Quenched free energy of a disordered mixture of dimers and trimers on a chain

Rods of two and three sites cover part of an infinite chain without overlapping. A step adds a site, with weight u if a dimer starts there, v if a trimer does, or w if it is empty. Steps are independently of type A with v = 4 or B with v = 1, with probabilities 2/3 and 1/3, and u = 1 and w = 1 throughout. Bound γ = lim ⟨ln Z⟩/N = −βf per step.

Bounds are rounded outwards (lower ones down, upper ones up), and the gaps between them come from the printed numbers.

The state is how many further sites are already covered, 0, 1 or 2. From the old state (row) to the new (column), the transfer matrices are A = [1 1 4; 1 0 0; 0 1 0] and B = [1 1 1; 1 0 0; 0 1 0].

By Jensen, averaging Z itself bounds γ from above: (2/3)A + (1/3)B = [1 1 3; 1 0 0; 0 1 0] has the characteristic polynomial λ³ − λ² − λ − 3 and top eigenvalue 2.1304, so γ ≤ 0.7564. Multiplying each type's matrix by some c > 0 only adds ⟨ln c⟩ to γ, but can improve this annealed bound (Morita). Annealing shifts the types' frequencies to 0.704 and 0.296, and c = (5, 6) counters that. It gives [16 16 46; 16 0 0; 0 16 0]/3, with eigenvalue 11.2815, and subtracting (2/3) ln 5 + (1/3) ln 6 leaves γ ≤ 0.7530. Such weights on runs of 2, 3 and 4 steps give 0.752925, 0.752897 and 0.7528788. From below, ln Z is convex in the entries' logarithms, so each entry may be replaced by its geometric mean: [1 1 2.5198; 1 0 0; 0 1 0] has eigenvalue 2.0706, and γ ≥ 0.7278.

End the product of matrices with the column e = (4, 2, 1), which doesn't change γ. A step M after the k steps W multiplies Z by a weighted mean of the ratios of WMe's components to We's, whatever came earlier. So the mean logarithms of the least and greatest ratio bound γ.
k = 0: Ae = (10, 4, 2): 2 to 5/2; Be = (7, 4, 2): 7/4 to 2. So (2/3) ln 2 + (1/3) ln(7/4) ≤ γ ≤ (2/3) ln(5/2) + (1/3) ln 2, or 0.648 ≤ γ ≤ 0.842.
k = 1: AAe = (22, 10, 4): 2 to 5/2; ABe = (19, 7, 4): 7/4 to 2; BAe = (16, 10, 4): 2 to 5/2; BBe = (13, 7, 4): 7/4 to 2. So (2/3) ln 2 + (1/3) ln(7/4) ≤ γ ≤ (2/3) ln(5/2) + (1/3) ln 2, or 0.648 ≤ γ ≤ 0.842.
k = 2: AAAe = (48, 22, 10): 24/11 to 5/2; AABe = (42, 19, 7): 7/4 to 21/11; ABAe = (42, 16, 10): 42/19 to 5/2; ABBe = (36, 13, 7): 7/4 to 36/19; BAAe = (36, 22, 10): 11/5 to 5/2; BABe = (30, 19, 7): 7/4 to 19/10; BBAe = (30, 16, 10): 16/7 to 5/2; BBBe = (24, 13, 7): 7/4 to 13/7. So 0.713 ≤ γ ≤ 0.825.
k = 3: AAAAe = (110, 48, 22): 24/11 to 55/24; AAABe = (89, 42, 19): 89/48 to 21/11; AABAe = (98, 42, 16): 42/19 to 7/3; AABBe = (77, 36, 13): 11/6 to 36/19; ABAAe = (98, 36, 22): 11/5 to 7/3; ABABe = (77, 30, 19): 11/6 to 19/10; ABBAe = (86, 30, 16): 16/7 to 43/18; ABBBe = (65, 24, 13): 65/36 to 13/7; BAAAe = (80, 48, 22): 24/11 to 20/9; BAABe = (68, 42, 19): 17/9 to 21/11; BABAe = (68, 42, 16): 42/19 to 16/7; BABBe = (56, 36, 13): 13/7 to 36/19; BBAAe = (68, 36, 22): 11/5 to 34/15; BBABe = (56, 30, 19): 28/15 to 19/10; BBBAe = (56, 30, 16): 16/7 to 7/3; BBBBe = (44, 24, 13): 11/6 to 13/7. So 0.731 ≤ γ ≤ 0.769.

Gaps are relative to the plain annealed bound's excess over the last row's midpoint, 0.0035.
k | sequences | γ ≥ | γ ≤ | gap | time
3 | 16 | 0.731 | 0.769 | 1086% | <0.01 s
4 | 32 | 0.735 | 0.768 | 943% | <0.01 s
5 | 64 | 0.746 | 0.765 | 543% | <0.01 s
6 | 128 | 0.7490 | 0.7557 | 191% | <0.01 s
7 | 256 | 0.7499 | 0.7552 | 151% | <0.01 s
8 | 512 | 0.7518 | 0.7547 | 83% | <0.01 s
10 | 2,048 | 0.75239 | 0.75326 | 25% | 0.01 s
12 | 8,192 | 0.75276 | 0.75297 | 6.0% | 0.04 s
14 | 32,768 | 0.752848 | 0.752921 | 2.1% | 0.2 s
16 | 131,072 | 0.752862 | 0.752887 | 0.71% | 0.8 s
18 | 524,288 | 0.7528730 | 0.7528789 | 0.17% | 3 s

The periodic chain ABA = [7 3 8; 2 2 4; 1 1 4] grows at 0.7656 per step, above γ. Long pure stretches, with eigenvalues 2.2419 and 1.8393, give 0.7413, below γ.